Local-energy lower bounds in the M = 0⁺ sector of charges −2, −1, +3 with masses 6, 1, 2 in a plane

Particles 1, 2 and 3 have charges −2, −1, +3 and masses 6, 1, 2, and move in a continuous plane, with 1/r potentials. With ħ = 1,
H = p₁²/12 + p₂²/2 + p₃²/4 − 6/r₁ − 3/r₂ + 2/r₁₂,
where r₁ and r₂ are measured from particle 3 and p₃ = −p₁ − p₂.
The M = 0⁺ sector has angular momentum 0 and even parity under reflection. Its continuum starts at E∞ = −108, the 1s energy of the pair (1, 3), whose reduced mass is 1.5. Bound the bottom E₁ of its spectrum from below without knowing any higher level, with gaps relative to the binding energy B = E∞ − E₁.

Bounds and the final range are rounded outwards (lower ends down, upper ends up). Gaps come from the printed numbers.

Barta's inequality. Take φ = exp(−S), which needn't be normalizable. Writing ψ = φf gives ⟨H⟩ = ∫ |φ|² Σᵢ|∇ᵢf|²/(2mᵢ) + ⟨Hφ/φ⟩, so E₁ is at least the infimum of the local energy Hφ/φ = V + Σᵢ(ΔᵢS − |∇ᵢS|²)/(2mᵢ). The poles of the potential V cancel if S's slope in each distance is exactly that pair's reduced mass times its attraction, divided by ½ (in a plane), here 1.5 × 6/0.5, (2/3) × 3/0.5 and −(6/7) × 2/0.5. That gives S₀ = 18r₁ + 4r₂ − (24/7)r₁₂ and, with θᵢ the angle at particle i,
Hφ/φ = −888/7 + (72/7) cos θ₁ + (96/7) cos θ₂ − 36 cos θ₃.
This is least on a straight line, since a stationary triangle would need all three cosines' coefficients to share a strict sign. With particle 1, 2 or 3 in the middle it is −1116/7, −1164/7 or −468/7, so E₁ ≥ −1164/7. Dropping the repulsion and p₃² gives −450, which is worse. From above, 111 Hylleraas terms give E₁ ≤ −109.894, which sets the scale B ≈ 1.894.

Cubic corrections. Take S = S₀ + P/(ℓ² + r₁² + r₂²) with ℓ = 0.2, where the cubic P leaves those slopes unchanged wherever two particles meet. Hφ/φ is concave in P, so the best P solves a convex problem. Its terms were dropped one at a time, always the one least missed on a sample of triangles. The table admits them in the reverse order, and gives the best bound so far:
term added | E₁ ≥ | gap/B
r₁₂² | −1164/7 | 30
r₁³ | −159.8 | 26
r₂(r₁² − r₁₂²) | −138.6 | 15
r₂³ | −133.9 | 13
[r₁r₂(r₁ + r₂ − r₁₂) + r₁₂(r₁² + r₂²)/2] | −133.5 | 12
r₁(r₂² − r₁₂²) | −133.5 | 12
r₁₂³ | −127.3 | 9.2
r₁² | −126.5 | 8.8
r₂² | −125.8 | 8.4
r₁₂(r₁² − r₂²) | −125.7 | 8.3
With all the terms, ℓ = 0.04 gives −138.8, ℓ = 0.09 gives −130.5 and ℓ = 0.5 gives −132.8.

Certificates. Clearing denominators turns Hφ/φ − E into a polynomial of degree 11, and its Bernstein coefficients are checked to be nonnegative on boxes of size and shape that cover all triangles, however large. With P's coefficients rounded, which can cost a little,
P = 0.8r₁₂² − 6.6r₁³ − 2.3r₂(r₁² − r₁₂²) proves E₁ ≥ −138.6;
P = 0.76r₁₂² − 4.3r₁³ − 0.97r₂³ − 1.4r₂(r₁² − r₁₂²) proves E₁ ≥ −134.1;
P = 0.14r₁² + 0.76r₁₂² − 7r₁³ − 3.4r₂³ − 2.6r₁₂³ − 3r₁(r₂² − r₁₂²) − 4.1r₂(r₁² − r₁₂²) + 4.9[r₁r₂(r₁ + r₂ − r₁₂) + r₁₂(r₁² + r₂²)/2] proves E₁ ≥ −126.9. On a few triangles, the local energy of S₀ compares as follows with that for the last P, whose three parts use the unrounded slopes:
r₁, r₂, r₁₂ | Hφ/φ for S₀ | S's three slopes | V | terms linear in S | quadratic term | Hφ/φ
0.07, 0.14, 0.07 | −159 | 17.4, 2.25, −0.484 | −78.6 | 92.3 | −124.7 | −111.0
0.07, 0.35, 0.28 | −159 | 18.0, −0.0543, 2.11 | −87.1 | 87.6 | −103.2 | −102.7
0.07, 0.35, 0.42 | −67 | 17.9, 0.320, 1.57 | −90 | 78 | −111 | −123
0.14, 0.07, 0.07 | −166 | 13.8, 4.26, −0.651 | −57 | 80 | −108 | −85
0.14, 0.21, 0.28 | −99 | 15.1, 2.05, 1.81 | −50 | 20 | −84 | −114
0.21, 0.28, 0.35 | −110 | 13.9, 2.14, 1.70 | −33.6 | 10.4 | −74.8 | −98.0
0.35, 0.14, 0.28 | −145 | 10.1, 5.54, 1.14 | −31 | 43 | −76 | −64
0.42, 0.56, 0.7 | −110 | 13.5, 2.64, 0.851 | −17 | 3 | −69 | −83

What holds the cubic bound down at ℓ = 0.2. The dual optimum (uncertified) is a distribution over the triangles where Hφ/φ is least. Each row merges nearby triangles and shows the heaviest:
weight | r₁, r₂, r₁₂
43% | 0.068, 0.211, 0.248
21% | 0.005, 0.139, 0.134 (flat)
16% | infinitely large, as 1.00 : 0.86 : 0.14 (flat)
9% | 0.0737, ≈ 0, 0.0737 (flat)
8% | 0.0528, 0.0528, ≈ 0 (flat)
3% | infinitely large, as ≈ 0 : 1.00 : 1.00 (flat)
< 1% | all others

Higher degrees. Take S = S₀ + P/(ℓ² + r₁² + r₂²)ⁿ, with P of degree 2n + 1 and ℓ from a coarse scan:
n | coefficients | ℓ | E₁ ≥ | gap/B | seconds
1 | 10 | 0.2 | −125.7 | 8.3 | 0.6
2 | 40 | 0.1 | −111.47 | 0.83 | 5
3 | 98 | 0.09 | −110.189 | 0.16 | 50
So −110.189 ≤ E₁ ≤ −109.894. The binding energy lies between 1.894 and 2.189.